A ladder of bounds on the lowest ¹Σ⁺, ³Σ⁺ and ³Π levels of BHeH⁶⁺ (line, R = 0.6 bohr)

Two electrons move in the continuum around fixed nuclei: He, B and H lie on a line in that order, with spacing R, where R = 0.6. In atomic units Ĥ = h₁ + h₂ + 1/r₁₂, with h = −∇²/2 − 2/r_He − 5/r_B − 1/r_H. Energies omit the nuclear repulsion, 5/0.6 + 10/0.6 + 2/1.2 ≈ 26.667. The point group is C∞v, of whose rotations about the z axis only multiples of 45° are used to sort the states. In each of the sectors ¹Σ⁺ (totally symmetric), ³Σ⁺ and ³Π (transforming like x), the levels are E₀ ≤ E₁ ≤ …, with each multiplet counted once. Enclose E₀.

Bounds are rounded outwards (lower ones and ρ down, upper ones up). Percentage gaps come from the printed numbers.

The simplest bound unites the centres. With the hydrogen-like g_A = −∇²/2 − 8/r_A, h = (1/4)g_He + (5/8)g_B + (1/8)g_H, so dropping the repulsion and filling each g's shells gives at least −64 for singlets (1s²) and −40 for triplets (1s 2s). The states of h below −2.7 are counted by the eigenvalues above 1 of its Birman–Schwinger kernel. Expanding that in 1518 Sturmians, with a bound on the rest, shows that eigenvalue number 15 is at most 0.893, so there are only 14: 6×σ + 3×π + δ. Gaussian orbitals |i⟩ approximate those, and 5×σ + 3×π + δ more, marked °, allow for correlation. Bounds on their residuals prove h ≥ Σ eᵢ|i⟩⟨i| − 2.7(1 − P), where P projects on all 27. These are the main ones used below, with their radius about the centre of charge, their mean inverse distance from each kind of centre (which shows where they sit) and their e:

orbital | √⟨r²⟩ | ⟨1/r_He⟩ | ⟨1/r_B⟩ | ⟨1/r_H⟩ | e
1σ | 0.347 | 1.75 | 5.00 | 1.62 | −17.528
2σ | 0.732 | 2.58 | 1.76 | 1.29 | −8.411
1π | 0.850 | 1.23 | 1.55 | 1.12 | −6.448
3σ | 1.02 | 0.99 | 1.67 | 1.63 | −6.261
4σ | 1.3 | 1.11 | 0.97 | 1.13 | −3.967
2π | 1.4 | 0.90 | 0.87 | 0.86 | −3.573
5σ | 1.7 | 0.96 | 0.82 | 0.65 | −3.541
3π | 1.9 | 0.66 | 0.76 | 0.63 | −3.106
4π° | 1.5 | 0.86 | 1.28 | 1.25 | −1.079

¹Σ⁺ has 11·12/2 (σ⊗σ) + 6·7/2 (π⊗π) + 2·3/2 (δ⊗δ) = 90 configurations. ³Σ⁺ has 11·10/2 (σ⊗σ) + 6·5/2 (π⊗π) + 2·1/2 (δ⊗δ) = 71 configurations. ³Π has 11·6 (σ⊗π) + 6·2 (π⊗δ) = 78 configurations. Without repulsion a configuration has its bare energy, the sum of its e. A state with an electron outside P is only known to lie above −17.528 − 2.7 = −20.228, a ceiling on every bound from these orbitals. Bazley's projection restores part of the repulsion: by Cauchy–Schwarz, 1/r₁₂ is at least the operator that is (Q r₁₂ Q)⁻¹ on a set Q of configurations and 0 elsewhere, so that replacement lowers every level.

Alone in Q, a configuration is lifted by 1/⟨r₁₂⟩, which is less than its true ⟨1/r₁₂⟩, while the others stay at their bare energies. The lowest few are:

sector | configuration | bare | ⟨r₁₂⟩ | bare + 1/⟨r₁₂⟩ | ⟨1/r₁₂⟩
¹Σ⁺ | (1σ)² | −17.528 − 17.528 = −35.056 | 0.4345 | −32.75 | 3.13
¹Σ⁺ | 1σ 2σ | −17.528 − 8.411 = −25.939 | 0.7141 | −24.54 | 1.85
¹Σ⁺ | 1σ 3σ | −17.528 − 6.261 = −23.789 | 0.9649 | −22.75 | 1.52
¹Σ⁺ | 1σ 4σ | −17.528 − 3.967 = −21.495 | 1.243 | −20.69 | 0.979
³Σ⁺ | 1σ 2σ | −17.528 − 8.411 = −25.939 | 0.8152 | −24.71 | 1.43
³Σ⁺ | 1σ 3σ | −17.528 − 6.261 = −23.789 | 0.9946 | −22.78 | 1.18
³Σ⁺ | 1σ 4σ | −17.528 − 3.967 = −21.495 | 1.247 | −20.69 | 0.951
³Σ⁺ | 1σ 5σ | −17.528 − 3.541 = −21.069 | 1.662 | −20.47 | 0.743
³Π | 1σ 1π | −17.528 − 6.448 = −23.976 | 0.8794 | −22.84 | 1.35
³Π | 1σ 2π | −17.528 − 3.573 = −21.101 | 1.364 | −20.37 | 0.861
³Π | 1σ 3π | −17.528 − 3.106 = −20.634 | 1.824 | −20.09 | 0.701
³Π | 1σ 4π° | −17.528 − 1.079 = −18.607 | 1.314 | −17.85 | 1.14

With Q made of all configurations of the lowest orbitals (9.0 s in all), each sector's first two levels are bounded as follows:

orbitals | size of Q in ¹Σ⁺ | E₀ ≥ | E₁ ≥ | size of Q in ³Σ⁺ | E₀ ≥ | E₁ ≥ | size of Q in ³Π | E₀ ≥ | E₁ ≥
1 | 1 | −32.755 | −25.939 | 0 | −25.939 | −23.789 | 0 | −23.976 | −21.101
2 | 3 | −32.723 | −24.514 | 1 | −24.713 | −23.789 | 0 | −23.976 | −21.101
4 | 4 | −32.711 | −24.513 | 1 | −24.713 | −23.789 | 2 | −22.838 | −21.101
5 | 7 | −32.627 | −24.513 | 3 | −24.691 | −22.780 | 3 | −22.827 | −21.101
8 | 13 | −32.626 | −24.500 | 7 | −24.687 | −22.778 | 8 | −22.823 | −20.634
14 | 28 | −32.595 | −24.452 | 18 | −24.656 | −22.744 | 21 | −22.783 | −20.365
20 | 52 | −32.530 | −24.354 | 38 | −24.618 | −22.718 | 45 | −22.738 | −20.306
27 | 90 | −32.285 | −24.264 | 71 | −24.560 | −22.662 | 78 | −22.691 | −20.301

For a normalized ψ of K symmetrized correlated Gaussians, λ = ⟨Ĥ⟩ is an upper bound and r = (Ĥ − λ)ψ is the residual. If λ < ρ ≤ E₁, then (Ĥ − E₀)(Ĥ − ρ) ≥ 0, which gives Temple's E₀ ≥ λ − ‖r‖²/(ρ − λ). Even with half its kinetic energy, h is certified to stay above −31. So with T the electrons' kinetic energy and any s > 0, Ĥ + c ≥ (T + s)/2 for c = 62 + s/2. Dividing the product by Ĥ + c discounts the residual's short wavelengths, and gives the weighted bound E₀ ≥ λ − μ(ρ + c)/(ρ − λ) for a certified μ ≥ 2⟨r|(T + s)⁻¹|r⟩. Both norms are rounded up far enough to cover the rounding of λ.

¹Σ⁺ has ρ = −24.264, s = 20 and c = 72:

K | λ | ‖r‖² | μ | Temple's bound | weighted bound | seconds
4 | −31.847 | 205 | 0.416 | −58.9 | −34.466 | 0.08
8 | −32.020 | 103 | 0.107 | −45.4 | −32.679 | 0.2
16 | −32.060 | 67.6 | 0.0246 | −40.74 | −32.211 | 0.4
32 | −32.0691 | 27.7 | 0.00301 | −35.62 | −32.0876 | 1
64 | −32.07023 | 9.72 | 0.000351 | −33.32 | −32.07238 | 2.7
128 | −32.070345 | 4.27 | 2.87×10⁻⁵ | −32.618 | −32.070521 | 7.9
256 | −32.0703541 | 2.38 | 3.57×10⁻⁶ | −32.376 | −32.0703760 | 29

In the last row ρ − λ = 7.8063541, so the weighted bound subtracts 3.57×10⁻⁶·47.736/7.8063541 ≤ 0.0000219.

³Σ⁺ has ρ = −22.662, s = 20 and c = 72:

K | λ | ‖r‖² | μ | Temple's bound | weighted bound | seconds
4 | −23.899 | 155 | 0.573 | −149.3 | −46.754 | 0.08
8 | −24.373 | 131 | 0.283 | −101.0 | −32.534 | 0.2
16 | −24.502 | 77.3 | 0.0704 | −66.6 | −26.390 | 0.4
32 | −24.533 | 38.2 | 0.0130 | −45.0 | −24.876 | 0.9
64 | −24.5388 | 12.9 | 0.00133 | −31.42 | −24.5738 | 2.6
128 | −24.53938 | 5.43 | 0.000125 | −27.44 | −24.54267 | 7.8
256 | −24.539425 | 2.65 | 1.80×10⁻⁵ | −25.96 | −24.539899 | 28

In the last row ρ − λ = 1.877425, so the weighted bound subtracts 1.80×10⁻⁵·49.338/1.877425 ≤ 0.000474.

³Π has ρ = −20.301, s = 20 and c = 72 (its Gaussians also reach ³Φ, which Bazley's bound puts above −20.228):

K | λ | ‖r‖² | μ | Temple's bound | weighted bound | seconds
4 | −22.490 | 124 | 0.276 | −79.2 | −29.009 | 0.1
8 | −22.621 | 75.7 | 0.0811 | −55.3 | −24.429 | 0.3
16 | −22.662 | 33.4 | 0.0178 | −36.9 | −23.052 | 0.7
32 | −22.6712 | 15.6 | 0.00303 | −29.26 | −22.7373 | 1.7
64 | −22.6723 | 7.54 | 0.000628 | −25.86 | −22.6860 | 4.4
128 | −22.67259 | 3.26 | 0.000117 | −24.05 | −22.67515 | 13
256 | −22.672626 | 2.89 | 2.83×10⁻⁵ | −23.90 | −22.673243 | 46

In the last row ρ − λ = 2.371626, so the weighted bound subtracts 2.83×10⁻⁵·51.699/2.371626 ≤ 0.000617.

Here are the lower bounds together. In brackets is each one's gap to the best upper bound, relative to the ionization energy (the ion's ground energy, from a separate trial function, less this level's upper bound: −17.527 + 32.070 = 14.543 for ¹Σ⁺, −17.527 + 24.539 = 7.012 for ³Σ⁺, −17.527 + 22.672 = 5.145 for ³Π).

method | ¹Σ⁺ | ³Σ⁺ | ³Π
united centres | −64 (220%) | −40 (220%) | −40 (337%)
bare | −35.056 (21%) | −25.939 (20%) | −23.976 (25%)
Bazley, one configuration | −32.755 (4.7%) | −24.713 (2.5%) | −22.839 (3.2%)
Bazley, 27 orbitals | −32.285 (1.5%) | −24.560 (0.29%) | −22.691 (0.36%)
Temple | −32.376 (2.1%) | −25.96 (20%) | −23.90 (24%)
weighted | −32.0703760 (0.00015%) | −24.539899 (0.0068%) | −22.673243 (0.012%)
E₀ ∈ | [−32.0703760, −32.0703541] | [−24.539899, −24.539425] | [−22.673243, −22.672626]

³Σ⁺ − ¹Σ⁺ is in [7.5304551, 7.5309510], and the first row whose bound on ³Σ⁺ proves that order is "bare". ³Π − ¹Σ⁺ is in [9.3971111, 9.3977500], and the first row whose bound on ³Π proves that order is "bare". Adding at least 26.666 for the centres puts ¹Σ⁺ above −5.405, at least 16.567 above separated ground-state B³⁺ + He²⁺ + H⁺ (at most −(5 − 5/16)² ≤ −21.972, by a screened 1s² trial function). Adding at least 26.666 for the centres puts ³Σ⁺ above 2.126, at least 16.626 above separated ground-state B⁴⁺ + He⁺ + H⁺ (−25/2 − 2 = −14.5). The lowest triplet is ³Σ⁺, as the same methods give ³Π ≥ −22.673243 and at least −20.228 in every other sector. The last trial functions have these means, which are not bounds (Σ runs over the electrons, and equivalent centres are averaged):

state | kinetic energy | r₁₂ | 1/r₁₂ | Σ1/r_He | Σ1/r_B | Σ1/r_H
¹Σ⁺ | 22.394 | 0.475 | 2.837 | 3.533 | 9.402 | 3.225
³Σ⁺ | 18.562 | 0.855 | 1.362 | 4.250 | 6.618 | 2.875
³Π | 16.455 | 0.951 | 1.250 | 2.921 | 6.370 | 2.687